3-state Potts model on the close-packed bilayer, with J₁, J₁′, J₂, J₃ and J₃′

The infinite close-packed bilayer consists of the integer points (x, y, z) with z = 0 or 1 and x − y ≡ z mod 3, with metric R² = x² + xy + y² + 2z². Each site has one of 3 colours s, and H = Σ J δ(sᵢ, sⱼ), counting each pair once, with couplings labelled by symmetry class.

class | R² | example | pairs per site
1 | 3 | (0,0,0) to (1,1,0), Δz = 0 | 3
1′ | 3 | (0,0,0) to (1,0,1), Δz = ±1 | 3/2
2 | 6 | (0,0,0) to (0,2,1) | 3/2
3 | 9 | (0,0,0) to (3,0,0), Δz = 0 | 3
3′ | 9 | (0,0,0) to (2,1,1), Δz = ±1 | 3

Bound the ground-state energy per site, E₀, for (J₁, J₁′, J₂, J₃, J₃′) = (3, 1, 1, 1, −1), (3, −1, 2, 1, 1), (20, 4, 19, 21, −9) and (−3, 2, 2, 2, −1).

With spatial averages P = ⟨δ(sᵢ, sⱼ)⟩, the energy per site is E = 3J₁P₁ + (3/2)J₁′P₁′ + (3/2)J₂P₂ + 3J₃P₃ + 3J₃′P₃′. An inequality that holds in every state of a small cluster can be averaged over all the cluster's symmetry images. That makes it a linear constraint on these moments in any configuration, periodic or not. Below, a, b, c, … are the values on a cluster's sites, in order, and brackets give the classes of their pairs. Each step adds a constraint that the last optimum violates, and minimizes E again. The steps were picked from a wider search, with the final certificate known.

For (3, 1, 1, 1, −1), E = 9P₁ + (3/2)P₁′ + (3/2)P₂ + 3P₃ − 3P₃′. Term by term, E ≥ −3 at the moments (P₁, P₁′, P₂, P₃, P₃′) = (0, 0, 0, 0, 1).
On the triangle a (0,0,0), b (−1,2,0), c (2,1,1) [ab in class 1; ac, bc in 3′], weights 1, 1, −1 give ⟨Σ N²⟩ = 3 + 2P₁ − 4P₃′ ≥ 1, or L₁ = 1 + P₁ − 2P₃′ ≥ 0. Here N is the total weight of the sites of one colour, and 3 integers with a given sum have the least Σ N² when as equal as possible. It was −1 at the last optimum; now linear programming gives E ≥ −3/2 at (0, 0, 0, 0, 1/2).
On the rhombus a (2,−1,0), b (0,0,0), c (3,0,0), d (1,1,0) [ab, ac, ad, bd, cd in 1; bc in 3], unit weights give ⟨Σ N²⟩ = 4 + 10P₁ + 2P₃ ≥ 4+1+1, or L₂ = −1 + 5P₁ + P₃ ≥ 0. It was −1; now E ≥ 0 at (1/5, 0, 0, 0, 3/5).
On the square a (0,0,0), b (1,1,0), c (−1,1,1), d (0,2,1) [ab, cd in 1; ac, bd in 1′; ad, bc in 2], unit weights give ⟨Σ N²⟩ = 4 + 4P₁ + 4P₁′ + 4P₂ ≥ 4+1+1, or L₃ = −1 + 2P₁ + 2P₁′ + 2P₂ ≥ 0. It was −3/5; now E ≥ 9/20 at (1/5, 0, 3/10, 0, 3/5).
On the centred triangle a (0,0,0), b (3,0,0), c (1,1,0), d (0,3,0) [ac, bc, cd in 1; ab, ad, bd in 3], unit weights give ⟨Σ N²⟩ = 4 + 6P₁ + 6P₃ ≥ 4+1+1, or L₄ = −1 + 3P₁ + 3P₃ ≥ 0. It was −2/5; now E ≥ 3/4 at (1/6, 0, 1/3, 1/6, 7/12).
The certificate is E − 3/4 = (3/2)L₁ + (3/4)L₂ + (3/4)L₃ + (3/4)L₄, in which no term is negative. From above, a search of periodic cells suggests colour 1 at (−1,−1,0), (0,0,0), (4,1,0), (2,2,0), (1,0,1), (5,1,1), (−3,2,1), (1,3,1); colour 2 at (1,−2,0), (−3,0,0), (1,1,0), (3,3,0), (0,−1,1), (−2,0,1), (2,1,1), (3,2,1); otherwise colour 3, with periods (−2,4,0), (9,0,0) (24-site cell). Per cell 12 of 72, 12 of 36, 0 of 36, 12 of 72 and 42 of 72 pairs are alike, and the moments are (1/6, 1/3, 0, 1/6, 7/12), so E₀ = 3/4.
Relative to the ordering energy (a uniformly random configuration’s energy minus this one’s), 4 − 3/4 = 13/4, the gap went 115%, 69%, 23%, 9.2%, 0, and dropping one constraint reopens it to 38% (L₁), 15% (L₂), 15% (L₃) or 9.2% (L₄). The simpler choice of colour 1 where 4x − y ≡ 0, 1, 7, 12 mod 18; colour 2 for 3, 4, 10, 15; otherwise colour 3 (12-site cell) has moments (1/6, 5/18, 1/9, 2/9, 7/12), so the certificate's nonzero terms are L₂ = 1/18, L₃ = 1/9 and L₄ = 1/6, and it lies (3/4)·(1/18) + (3/4)·(1/9) + (3/4)·(1/6) = 1/4 above the lower bound.

For (3, −1, 2, 1, 1), E = 9P₁ − (3/2)P₁′ + 3P₂ + 3P₃ + 3P₃′. With L₁ to L₄, E ≥ 1/2 at (1/6, 1, 0, 1/6, 0).
On (0,0,0), (1,1,0), (1,0,1) [ab in 1; ac, bc in 1′], weights 1, 1, −1 give ⟨Σ N²⟩ = 3 + 2P₁ − 4P₁′ ≥ 1, or L₅ = 1 + P₁ − 2P₁′ ≥ 0. It was −5/6; now E ≥ 9/8 at (1/6, 7/12, 0, 1/6, 0).
On the rectangle a (2,−1,0), b (0,0,0), c (2,1,1), d (0,2,1) [ab, cd in 1; ac, bd in 2; ad, bc in 3′], unit weights give ⟨Σ N²⟩ = 4 + 4P₁ + 4P₂ + 4P₃′ ≥ 4+1+1, or L₆ = −1 + 2P₁ + 2P₂ + 2P₃′ ≥ 0. It was −2/3; now E ≥ 17/8 at (1/6, 7/12, 0, 1/6, 1/3).
On the regular tetrahedron a (2,−1,0), b (0,0,0), c (1,1,0), d (1,0,1) [ab, ac, bc in 1; ad, bd, cd in 1′], weights 1, 1, 1, −1 give ⟨Σ N²⟩ = 4 + 6P₁ − 6P₁′ ≥ 1+1, or L₇ = 1 + 3P₁ − 3P₁′ ≥ 0. It was −1/4; now E ≥ 9/4 at (1/6, 1/2, 0, 1/6, 1/3).
The certificate is E − 9/4 = (3/8)L₂ + (7/8)L₄ + (3/2)L₆ + (1/2)L₇. Take colour 1 at (−1,−1,0), (0,0,0), (4,1,0), (2,2,0), (0,−1,1), (1,0,1), (5,1,1), (3,2,1); colour 2 at (0,−3,0), (3,0,0), (5,2,0), (0,3,0), (4,0,1), (−1,1,1), (−3,2,1), (1,3,1); otherwise colour 3, with periods (−2,4,0), (9,0,0) (24-site cell). Per cell 12 of 72, 18 of 36, 0 of 36, 12 of 72 and 24 of 72 pairs are alike, which matches the optimum, so E₀ = 9/4.
Relative to the ordering energy, 11/2 − 9/4 = 13/4, the gap went 54%, 35%, 3.8%, 0, and dropping one constraint reopens it to 7.7% (L₂), 11% (L₄), 31% (L₆) or 3.8% (L₇). For general couplings the multipliers are (6J₁ + 3J₁′ − 6J₃ − 6J₃′)/8 on L₂, (10J₃ + 2J₃′ − 2J₁ − J₁′)/8 on L₄, 3J₃′/2 on L₆, −J₁′/2 on L₇ and (3J₂ − 6J₃′)/2 on P₂. Varying J₂ alone, the proof holds for J₂ ≥ 2.

For (20, 4, 19, 21, −9), E = 60P₁ + 6P₁′ + (57/2)P₂ + 63P₃ − 27P₃′. With L₁ to L₇, E ≥ 3 at (1/3, 1/6, 0, 0, 2/3).
On the tetrahedron a (0,0,0), b (−2,1,0), c (1,0,1), d (0,2,1) [ab, cd in 1; ac in 1′; ad in 2; bc, bd in 3′], weights 1, −1, 1, 1 give ⟨Σ N²⟩ = 4 + 2P₁′ + 2P₂ − 4P₃′ ≥ 1+1, or L₈ = 1 + P₁′ + P₂ − 2P₃′ ≥ 0. It was −1/6; now E ≥ 4 at (1/3, 1/3, 0, 0, 2/3).
The certificate is E − 4 = (15/2)L₁ + (35/2)L₄ + 6L₈ + (45/2)P₂ + (21/2)P₃. Take colour 1 at (0,0,0), (2,2,0), (1,4,0), (1,0,1), (2,1,1), (0,5,1); colour 2 at (4,1,0), (−1,2,0), (0,3,0), (0,−1,1), (−1,1,1), (1,3,1); otherwise colour 3, with periods (3,3,0), (−3,6,0) (18-site cell). Per cell 18 of 54, 9 of 27, 0 of 27, 0 of 54 and 36 of 54 pairs are alike, which matches the optimum, so E₀ = 4.
Relative to the ordering energy, 87/2 − 4 = 79/2, the gap went 2.5%, 0, and dropping one constraint reopens it to 6.3% (L₁), 16% (L₄) or 2.5% (L₈). For general couplings the multipliers are (−3J₁′ − 3J₃′)/2 on L₁, (2J₁ + J₁′ + J₃′)/2 on L₄, 3J₁′/2 on L₈, (3J₂ − 3J₁′)/2 on P₂ and (6J₃ − 6J₁ − 3J₁′ − 3J₃′)/2 on P₃. Varying J₃ alone, the proof holds for J₃ ≥ 35/2.

For (−3, 2, 2, 2, −1), E = −9P₁ + 3P₁′ + 3P₂ + 6P₃ − 3P₃′. With L₁ to L₈, E ≥ −21/2 at (1, 0, 0, 0, 1/2).
On (0,0,0), (3,0,0), (1,1,0) [ac, bc in 1; ab in 3], weights 1, 1, −1 give ⟨Σ N²⟩ = 3 − 4P₁ + 2P₃ ≥ 1, or L₉ = 1 − 2P₁ + P₃ ≥ 0. It was −1; now E ≥ −6 at (1/2, 0, 0, 0, 1/2).
On the sites of L₄, weights 1, 1, −1, 1 give ⟨Σ N²⟩ = 4 − 6P₁ + 6P₃ ≥ 1+1, or L₁₀ = 1 − 3P₁ + 3P₃ ≥ 0. It was −1/2; now E ≥ −11/2 at (2/3, 0, 0, 1/3, 1/2).
On (0,0,0), (2,1,1), (0,2,1) [bc in 1; ac in 2; ab in 3′], weights 1, −1, 1 give ⟨Σ N²⟩ = 3 − 2P₁ + 2P₂ − 2P₃′ ≥ 1, or L₁₁ = 1 − P₁ + P₂ − P₃′ ≥ 0. It was −1/6; now E ≥ −5 at (2/3, 0, 0, 1/3, 1/3).
On a (2,−1,0), b (0,0,0), c (−2,1,0), d (1,1,0), e (−1,2,0), f (0,3,0), g (0,−1,1), k (1,0,1), l (−1,1,1), m (2,1,1), o (0,2,1), p (−2,3,1), with [ab] for δ(a, b), add these lines, whose means follow the arrows:
  [bd] + [be] + [de] + [kl] + [ko] + [lo] − ([ab] + [ad] + [bc] + [ce] + [df] + [ef] + [gk] + [gl] + [km] + [lp] + [mo] + [op]) → −6P₁
  4([bk] + [bl] + [dk] + [do] + [el] + [eo]) → 24P₁′
  2([bo] + [dl] + [ek]) + [ag] + [am] + [cg] + [cp] + [fm] + [fp] → 12P₂
  −([al] + [ao] + [bm] + [bp] + [ck] + [co] + [dg] + [dp] + [eg] + [em] + [fk] + [fl]) → −12P₃′
Over 3¹² states the least sum is −6, so L₁₂ = 1 − P₁ + 4P₁′ + 2P₂ − 2P₃′ ≥ 0. It was −1/3; now E ≥ −19/4 at (2/3, 1/12, 0, 1/3, 1/3).
On a cluster of 10 sites, optimized weights (not listed), checked on all 3¹⁰ states, give L₁₃ = 23 − 37P₁ + 16P₁′ + 14P₂ + 14P₃ − 18P₃′ ≥ 0. It was −5/3; now E ≥ −83/18 at (13/27, 7/54, 0, 4/27, 14/27).
On a (0,0,0), b (−1,2,0), c (0,3,0), d (1,0,1), e (2,1,1) [ab, bc, de in 1; ad in 1′; bd, ce in 2; ac in 3; ae, be, cd in 3′], weights 1, 1, −1, 1, −1 give ⟨Σ N²⟩ = 5 − 2P₁ + 2P₁′ + 4P₂ − 2P₃ − 6P₃′ ≥ 1, or L₁₄ = 2 − P₁ + P₁′ + 2P₂ − P₃ − 3P₃′ ≥ 0. It was −1/18; now E ≥ −23/5 at (1/2, 7/60, 0, 1/6, 29/60).
On the tetrahedron a (0,0,0), b (3,0,0), c (2,2,0), d (1,0,1) [bc in 1; ad in 1′; bd in 2; ab in 3; cd in 3′; ac in a further class 4, with R² = 12], weights 1, 1, −1, 1 give ⟨Σ N²⟩ = 4 − 2P₁ + 2P₁′ + 2P₂ + 2P₃ − 2P₃′ − 2P₄ ≥ 1+1, or 1 − P₁ + P₁′ + P₂ + P₃ − P₃′ − P₄ ≥ 0. On the tetrahedron a (1,−2,0), b (3,0,0), c (−1,2,0), d (1,0,1) [ad, bd, cd in 2; ab, ac, bc in 4], unit weights give ⟨Σ N²⟩ = 4 + 6P₂ + 6P₄ ≥ 4+1+1, or −1 + 3P₂ + 3P₄ ≥ 0. Adding these two with weights 3 and 1 cancels P₄ and leaves L₁₅ = 2 − 3P₁ + 3P₁′ + 6P₂ + 3P₃ − 3P₃′ ≥ 0. It was −1/10; now E ≥ −55/12 at (19/36, 7/72, 0, 7/36, 31/72).
The certificate is E + 55/12 = (5/4)L₁₀ + (1/8)L₁₂ + (1/8)L₁₃ + (1/6)L₁₅. Take colour 1 where x − y ≡ 0, 3, 10, 13 mod 18; colour 2 for 1, 6, 9, 16; otherwise colour 3 (12-site cell). Per cell 24 of 36, 0 of 18, 0 of 18, 12 of 36 and 6 of 36 pairs are alike, and the moments are (2/3, 0, 0, 1/3, 1/6), so −55/12 ≤ E₀ ≤ −9/2. The gap, (1/6)·(1/2) = 1/12, comes from L₁₅ = 1/2. The search did not close it.
Relative to the ordering energy, 9/2, the gap went 133%, 33%, 22%, 11%, 5.6%, 2.5%, 2.2%, 1.9%, and dropping one constraint widens it to 16% (L₁₀), 2.7% (L₁₂), 5.6% (L₁₃) or 2.2% (L₁₅). The simpler choice of colour 1 where x − y ≡ 0, 4 mod 9; colour 2 for 1, 6; otherwise colour 3 (6-site cell) has moments (1/3, 0, 1/3, 0, 2/3), so the certificate's nonzero terms are L₁₃ = 10/3 and L₁₅ = 1, and it lies (1/8)·(10/3) + (1/6)·1 = 7/12 above the lower bound.

The searches whose results were kept took 0.9 s.